An electron in a tetragonal nanocrystal with 14 facets

In nm, the crystal is cut out by z ≤ 4, x + y ≤ 7 and x + z ≤ 5, with their images under all sign changes and the exchange of x and y. Bound the lowest eigenvalue λ of the continuum −∇² with hard walls, and the confinement energy 38.1λ/m meV for an effective mass of m = 0.2 electron masses.

Bounds are rounded outwards (lower ones down, upper ones up). Gaps, percentages and energies in meV come from the printed bounds.

facet | copies | corners | area | distance from (0, 0, 0) | copies×area/distance
z = 4 | 2 | (−1, −1, 4), (1, −1, 4), (1, 1, 4), (−1, 1, 4) | 4 | 4 | 2
x + y = 7 | 4 | (7/2, 7/2, −3/2), (2, 5, 0), (7/2, 7/2, 3/2), (5, 2, 0) | 9√2/2 | 7√2/2 | 36/7
x + z = 5 | 8 | (7/2, −7/2, 3/2), (5, −2, 0), (5, 2, 0), (7/2, 7/2, 3/2), (1, 1, 4), (1, −1, 4) | 39√2/2 | 5√2/2 | 312/5

The volume is 32/3 + 42 + 260 = 938/3, and a ball of that volume has a lower level (Faber–Krahn), so λ ≥ 0.5567. A trial state that is constant on scaled copies of the surface gives λ ≤ π²Σ(area/distance)/(3×volume) ≈ π²×69.543/(3×312.67), at most 0.7318.

The section at height z or −z has the area S = 82 − 16z − 4z² for 0 ≤ z ≤ 3/2 and 100 − 40z + 4z² for 3/2 ≤ z ≤ 4. By Faber–Krahn in the plane it costs at least V = (2.4048255…)²π/S, so the lowest level of −f″ + Vf is a lower bound. With each slab's least V, integrate −f″ + Vf = 0.495f downwards from f(4) = 0:

down to z | largest S | V ≥ | −f′/f
3.75 | 6.250 | 2.90 | 4.20
3.5 | 9.000 | 2.01 | 2.26
3.25 | 12.25 | 1.48 | 1.61
3 | 16.00 | 1.13 | 1.26
2.75 | 20.25 | 0.897 | 1.04
2.5 | 25.00 | 0.726 | 0.871
2.25 | 30.25 | 0.600 | 0.737
2 | 36.00 | 0.504 | 0.624
1.75 | 42.25 | 0.430 | 0.526
1.5 | 49.00 | 0.370 | 0.437
1.25 | 55.75 | 0.325 | 0.355
1 | 62.00 | 0.293 | 0.280
0.75 | 67.75 | 0.268 | 0.208
0.5 | 73.00 | 0.248 | 0.139
0.25 | 77.75 | 0.233 | 0.070
0 | 82.00 | 0.221 | 0.0015

With no node and f still growing at the middle, λ ≥ 0.495. Among states even under x → −x, y → −y and z → −z, Liu's Crouzeix–Raviart bound (9524 faces) puts the first two levels above 0.585 and 1.59. Given the second, Lehmann–Goerisch turns each Ritz upper bound into a lower one, here with polynomials on 73 tetrahedra:

degree | functions | lower | upper | gap/upper | time
2 | 110 | 0.612 | 0.624 | 1.9% | 20 ms
3 | 355 | 0.61675 | 0.61700 | 0.041% | 40 ms
4 | 824 | 0.616841 | 0.616896 | 0.0089% | 0.1 s
6 | 2726 | 0.6168647 | 0.6168722 | 0.0012% | 0.7 s

With 0.6168647 ≤ λ ≤ 0.6168722, the energy is 117.512 to 117.515 meV, of which Faber–Krahn proves 90% and the slices 80%. The lowest level that is odd under x → −x lies in [1.17558, 1.17575], by the same method, so it is 106.43 to 106.47 meV higher. The lowest level that is odd under z → −z lies in [1.37992, 1.38032], by the same method, so it is 145.36 to 145.44 meV higher.